Thermal correlation of the spin-½ XYZ model on the chain of linked squares at T = 20

The infinite chain of linked squares has sites A, B, C and D in each cell (x). The bonds are A–B, A–C, A–D(−1), B–D, C–D and their translates, where a bare letter means cell 0. Each site has Pauli matrices X, Y, Z, and H is the sum of XᵢXⱼ − 2 YᵢYⱼ + 4 ZᵢZⱼ over bonds. Bound ⟨Z₁Z₂⟩, where spin 1 is on A and spin 2 is on B, in any equilibrium state at temperature T = 20 that has all of H's symmetries.

Bounds are rounded outwards (lower ones down, upper ones up), unless marked "about". Gaps come from the printed numbers.

In equilibrium no local operator a can lower the free energy, which gives the energy–entropy balance ⟨a†[H,a]⟩/T ≥ ⟨a†a⟩ ln(⟨a†a⟩/⟨aa†⟩). The right side is convex, and so at least its tangent (1 + t)⟨a†a⟩ − c⟨aa†⟩ whenever c ≥ eᵗ.

Number the nearby sites 3 = C, 4 = D(−1), 5 = D. Then [H, X₁] = 4iZ₁Y₂ + 8iY₁Z₂ + 4iZ₁Y₃ + 8iY₁Z₃ + 4iZ₁Y₄ + 8iY₁Z₄ and [H, Z₁] = −2iY₁X₂ − 4iX₁Y₂ − 2iY₁X₃ − 4iX₁Y₃ − 2iY₁X₄ − 4iX₁Y₄, and so on. Symmetry, with complex conjugation, reduces the averages needed below to m₁ = ⟨Z₁Z₂⟩, m₂ = ⟨X₁X₂⟩, m₃ = ⟨Y₁Y₂⟩, m₄ = ⟨Z₁Z₅⟩, m₅ = ⟨Y₁Y₄⟩, m₆ = ⟨X₁X₄⟩, m₇ = ⟨Z₁Z₄⟩, m₈ = ⟨X₂X₃⟩ and m₉ = ⟨X₂X₄⟩. Each inequality is scaled to whole numbers.

For a lower bound:
a = −iY₂ − Z₁X₂ has ⟨a†a⟩ = 2 − 2m₁, ⟨aa†⟩ = 2 + 2m₁ and ⟨a†[H,a]⟩ = 16 − 32m₁ − 8m₂ + 4m₃ + 16m₄ + 4m₅ − 2m₆, and with t = 1, c = 11/4 gives 23 + 79m₁ − 4m₂ + 2m₃ + 8m₄ + 2m₅ − m₆ ≥ 0.
As no m exceeds 1 in size, m₁ ≥ −40/79, about −0.506.

For an upper bound:
a = −iY₂ has ⟨a†a⟩ = 1, ⟨aa†⟩ = 1 and ⟨a†[H,a]⟩ = −16m₁ − 4m₂, and with t = 0, c = 1 gives −4m₁ − m₂ ≥ 0.
a = −iY₂ − iY₁ + Z₁X₂ has ⟨a†a⟩ = 3 + 2m₁ − 2m₂ + 2m₃, ⟨aa†⟩ = 3 − 2m₁ + 2m₂ + 2m₃ and ⟨a†[H,a]⟩ = −12 − 44m₁ + 4m₂ − 4m₃ − 16m₄ + 4m₅ − 4m₆ − 8m₇ + 4m₈ + 4m₉, and with t = 1/8, c = 17/15 gives −69 − 806m₁ + 566m₂ − 22m₃ − 96m₄ + 24m₅ − 24m₆ − 48m₇ + 24m₈ + 24m₉ ≥ 0.
Added with weights 538, 1, these make −69 − 2958m₁ + 28m₂ − 22m₃ − 96m₄ + 24m₅ − 24m₆ − 48m₇ + 24m₈ + 24m₉ ≥ 0. As no m exceeds 1 in size, m₁ ≤ 13/174, about 0.075.

Imposing this for every a on k connected sites, at 12 equally spaced t up to ±1.1, with stationarity and positive density matrices on k + 1 sites, is a semidefinite program. Gaps are relative to the size of a 14-site cluster's uncertified −0.20.
k | shapes of k sites | unknown averages | m₁ ≥ | m₁ ≤ | gap | time
1 | 2 | 6 | −1.000 | 0.208 | 604% | 0.3 s
2 | 2 | 15 | −0.360 | −0.074 | 143% | 0.3 s
3 | 3 | 102 | −0.245 | −0.144 | 51% | 3 s

At k = 3, the range is [−0.999, 0.999] without the balance inequalities, [−0.588, −0.142] with only the negative t, [−0.246, −0.118] with only the positive t, and [−0.251, −0.140] with four t up to ±0.9. Leaving out stationarity gives [−0.246, −0.142]. At other temperatures, with the t spaced to suit, it is [−0.053, −0.047] at T = 80, [−0.110, −0.087] at T = 40, [−0.553, −0.197] at T = 10 and [−0.893, −0.226] at T = 5.